Heat-bath dynamics of the paths of a 3-state Markov chain

A doubly infinite sequence of the letters a, b, c is a stationary Markov chain, whose transition matrix is [[2,2,1], [3,1,1], [3,2,0]]/5. At rate 1 each site is redrawn given all the others. Bound the generator's gap Δ in equilibrium.

All bounds are rounded outwards (lower ones down, upper ones up). The percentage width comes from the printed bounds, as does the percentage after “at least”, which is rounded down.

Minus the generator is H = Σhᵢ, with projectors hᵢ = 1 − (conditional average over site i). In each context, with a dot for that site, the odds of a:b:c are
4:6:3 in a·a
2:1:1 in a·b b·a
1:1:0 in a·c c·a
6:1:2 in b·b
3:1:0 in b·c c·b
3:2:0 in c·c
The moves connect all fillings of 2 or more sites, so only constants are invariant.

Path coupling gives Δ ≥ κ if a one-site difference between two copies always heals faster, by κ, than it spreads. The same update rule extends to forbidden configurations, so the copies may pass through those. The difference heals at rate 1, and spreads at the total variation by which it shifts a neighbour's law. When the site beyond is a, b, c, that is:
difference | either side | worst total
a/b | 11/52, 1/6, 1/4 | 1/2
a/c | 3/13, 1/4, 1/10 | 1/2
b/c | 1/4, 2/9, 3/20 | 1/2
So κ = 1 − 1/2 = 1/2.

H² is H plus anticommutators, and only nearby ones can be negative. They obey {hᵢ,hⱼ} ≥ −c(hᵢ + hⱼ), with c the largest canonical correlation below 1 between the two sites, given the rest. The leading cases, one for each nonzero value:
context | joint weights | c²
a··a | [[4,6,3], [6,3,3], [3,3,0]] | (676x − 25)(16x − 1) = 0, x = 1/16
a··b | [[4,2,2], [6,1,2], [3,1,0]] | 14976x² − 1288x + 25 = 0, x = 0.0564
a··c | [[4,4,0], [6,2,0], [3,2,0]] | 53/1040
b··c | [[6,6,0], [3,1,0], [3,2,0]] | 3/80
So c ≤ 1/4: H² ≥ (1 − 2c)H gives Δ ≥ 1/2.

The transfer matrix on a, b, c is [[2,2,1], [3,1,1], [3,2,0]]/5. From (5x + 1)²(x − 1) = 0 its top eigenvalue is 1, with left vector (3, 2, 1) and right (1, 1, 1). So P(aa) = 1/5, P(ab) = 1/5, P(ac) = 1/10, P(ba) = 1/5, P(bb) = 1/15, P(bc) = 1/15, P(ca) = 1/10, P(cb) = 1/15.

Upper bounds. A test function Σₓe^(ikx)uₓ gives Δ ≤ f/S, its Dirichlet form over its variance, per site. Below, [w] is 1 where the string w occurs and 0 elsewhere. For u = [c] at k = π, f sums probability × rate × |change|² over one direction of each move that contributes: a(c→a)a 3/50 × 4/13 × 1; a(c→a)b 1/25 × 1/2 × 1; a(c→b)a 3/50 × 6/13 × 1; a(c→b)b 1/25 × 1/4 × 1; b(c→a)a 1/25 × 1/2 × 1; b(c→a)b 2/75 × 2/3 × 1; b(c→b)a 1/25 × 1/4 × 1; b(c→b)b 2/75 × 1/9 × 1. S is the Fourier sum of the covariances at all distances. The best few distinct bounds from each length of string, with k the best multiple of π/2 or π/3 for each u:
u | mean | covariance at distance 0, 1, … | k | S | f | Δ ≤
[b] | 1/3 | 2/9, −2/45, 2/225 | π | 1/3 | 0.2045 | 0.614
[c] | 1/6 | 5/36, −1/36, 1/180 | π | 5/24 | 0.127 | 0.610
[a] − [c] | 1/3 | 5/9, −1/9, 1/45 | π | 5/6 | 0.5094 | 0.612
[b] − [c] | 1/6 | 17/36, −17/180, 17/900 | π | 17/24 | 0.4327 | 0.611
[ab] | 1/5 | 4/25, −1/25, 1/125 | π | 13/50 | 451/1950 | 451/507
[ac] | 1/10 | 9/100, −1/100, 1/500 | π | 23/200 | 371/3250 | 0.993
[aba] | 3/25 | 66/625, −9/625, 9/625 | π | 213/1250 | 0.176 | 1.04
[bab] | 2/25 | 46/625, −4/625, 8/625 | π | 74/625 | 0.139 | 1.18
Optimizing u on 2, 3, 4, 5, 6 sites (5, 14, 38, 104, 284 parameters, 0.5 s) gives Δ ≤ 0.6091, 0.604328, 0.604326, 0.604326, 0.604326 at k = π.

Lower bounds. Let εₘ be the least nonzero level of m consecutive terms with the worst fixed boundary. Terms more than 1 apart commute, so their products are ≥ 0, and ‖h‖ ≤ 1. Squaring the block and adding its translates, as Knabe did, then gives Δ ≥ (mεₘ − 1)/(m − 1). Gosset and Mozgunov's weights j(m + 1 − j) on the terms give (35/32)(ε₅ − 1/7) at m = 5. A semidefinite program also finds a γ for which H² − γH splits into positive m-term pieces and positive distant products, so Δ ≥ γ.
m | largest matrix | εₘ ≥ | that boundary | Knabe | Gosset–Mozgunov | unknowns in the program | γ | seconds
2 | 8 | 3/4 | a…a | 1/2 | 1/2 | 17 | 0.518 | 0.06
3 | 22 | 0.6905 | a…a | 0.535 | 0.542 | 178 | 0.6000 | 0.1
4 | 60 | 0.6619 | a…a | 0.5492 | 0.549 | 1470 | 0.604317 | 2
5 | 164 | 0.6459 | a…a | 0.557 | 0.550 | – | not run | 0.1

So 0.604317 ≤ Δ ≤ 0.604326, a width of 0.0015% of the upper bound. The level ε₅ exceeds Δ by at least 6.8%.